Spectral gap of a quantum graph with twelve vertices and 18 wires

The wires are AB, AJ, BC, BD, CH, DL, EF, EG, FG, GI, GJ of length 1; AK, BE, CJ, DI, FH, FI, GH of length 2. The Hamiltonian is −d²/dx², with ψ continuous and outgoing slopes that add up to zero at each vertex, so λ₁ = 0. Bound the gap λ₂. How far does it fall when a wire is cut at its midpoint?

Bounds are rounded outwards (lower ones down, upper ones up). Percentages and ratios come from the printed bounds.

Cutting AK or DL disconnects the graph, so rearrangement compares it only with an interval of the same length 25 (Nicaise): λ₂ ≥ π²/625 ≥ 0.0157.

From above, take ψ linear on each wire, with A = 5, B = 2, C = 0, D = 0, E = −2, F = −3, G = −2, H = −2, I = −3, J = 2, K = 11, L = 0.

wire | ℓ | ∫ψ′² | ∫ψ | ∫ψ²
AB | 1 | 9 | 7/2 | 13
AJ | 1 | 9 | 7/2 | 13
AK | 2 | 18 | 16 | 134
BC | 1 | 4 | 1 | 4/3
BD | 1 | 4 | 1 | 4/3
BE | 2 | 8 | 0 | 8/3
CH | 1 | 4 | −1 | 4/3
CJ | 2 | 2 | 2 | 8/3
DI | 2 | 9/2 | −3 | 6
DL | 1 | 0 | 0 | 0
EF | 1 | 1 | −5/2 | 19/3
EG | 1 | 0 | −2 | 4
FG | 1 | 1 | −5/2 | 19/3
FH | 2 | 1/2 | −5 | 38/3
FI | 2 | 0 | −6 | 18
GH | 2 | 0 | −4 | 8
GI | 1 | 1 | −5/2 | 19/3
GJ | 1 | 16 | 0 | 4/3
all | 25 | 82 | −3/2 | 715/3

With its mean removed, λ₂ ≤ 82/(715/3 − (−3/2)²/25) = 24600/71473 ≤ 0.3442.

On all such functions, ∫ψ′² − 0.33∫ψ² has the diagonal (2.06, 2.95, 2.06, 2.06, 2.06, 2.34, 3.84, 1.45, 1.45, 2.06, 0.28, 0.89) and the off-diagonals −1.055 for ℓ = 1 and −0.61 for ℓ = 2. Of its pivots 2.06, 2.41, 1.60, 1.46, 1.78, 1.71, 1.57, −1.11, 3.12, 2.00, 0.013, 0.280, one is negative, so these functions' gap exceeds 0.33. The rest of a general ψ vanishes at the vertices, adds its energy without a cross term, and costs at least π²/4. By Cauchy–Schwarz, 1/λ₂ ≤ 1/0.33 + 4/π², so λ₂ ≥ 0.2910. Dividing the wires into equal elements, the same two arguments give:

length | nodes | lower | upper | width/upper | time
1 | 19 | 0.3063 | 0.3162 | 3.1% | 2 ms
1/2 | 44 | 0.3077 | 0.3102 | 0.81% | 3 ms
1/4 | 94 | 0.30805 | 0.30866 | 0.20% | 9 ms
1/8 | 194 | 0.30813 | 0.30829 | 0.052% | 20 ms

On a wire of length ℓ, a solution of energy k² is fixed by its end values, which allows an exact count. The number of levels below k² is Σ⌊kℓ/π⌋ plus the number of negative Gaussian pivots of the vertex matrix with diagonal Σ cot kℓ and off-diagonals −1/sin kℓ.

Here every kℓ is below π, so only the pivots count.

k | pivots, A to L | count
0.55512 | 3.72, 4.37, 2.90, 2.66, 3.21, 3.10, 2.88, −2.00, 5.60, 3.58, 6.3×10⁻⁵, 0.144 | 1
0.55513 | 3.72, 4.37, 2.90, 2.66, 3.21, 3.10, 2.88, −2.00, 5.60, 3.58, 2.0×10⁻⁵, −0.670 | 2

The count alone gives 0.308158 ≤ λ₂ ≤ 0.308170, and its lower bound is 20 times the first one.

A cut only removes a constraint, so it cannot raise λ₂. The same count is repeated for each wire that lies on a loop.

cut | trial ψ at its vertices | new λ₂ ≥ | new λ₂ ≤ | change of midpoint
BE | 2, −2 | 0.24607 | 0.24608 | −20%
GJ | −2, 2 | 0.18869 | 0.18870 | −39%
AB | 5, 2 | 0.17309 | 0.17310 | −44%
AJ | 5, 2 | 0.19069 | 0.19070 | −38%
DI | 0, −3 | 0.21493 | 0.21494 | −30%
BC | 2, 0 | 0.25949 | 0.25950 | −16%
BD | 2, 0 | 0.14660 | 0.14661 | −52%
CH | 0, −2 | 0.22372 | 0.22373 | −27%
CJ | 0, 2 | 0.29686 | 0.29688 | −3.7%
EF | −2, −3 | 0.29795 | 0.29796 | −3.3%
FG | −3, −2 | 0.29899 | 0.29900 | −3.0%
FH | −3, −2 | 0.29687 | 0.29688 | −3.7%
GI | −2, −3 | 0.27817 | 0.27818 | −9.7%
EG | −2, −2 | 0.30799 | 0.30800 | −0.05%
FI | −3, −3 | 0.30757 | 0.30758 | −0.19%
GH | −2, −2 | 0.30809 | 0.30810 | −0.02%

Among these, the largest fall is 52%, for BD.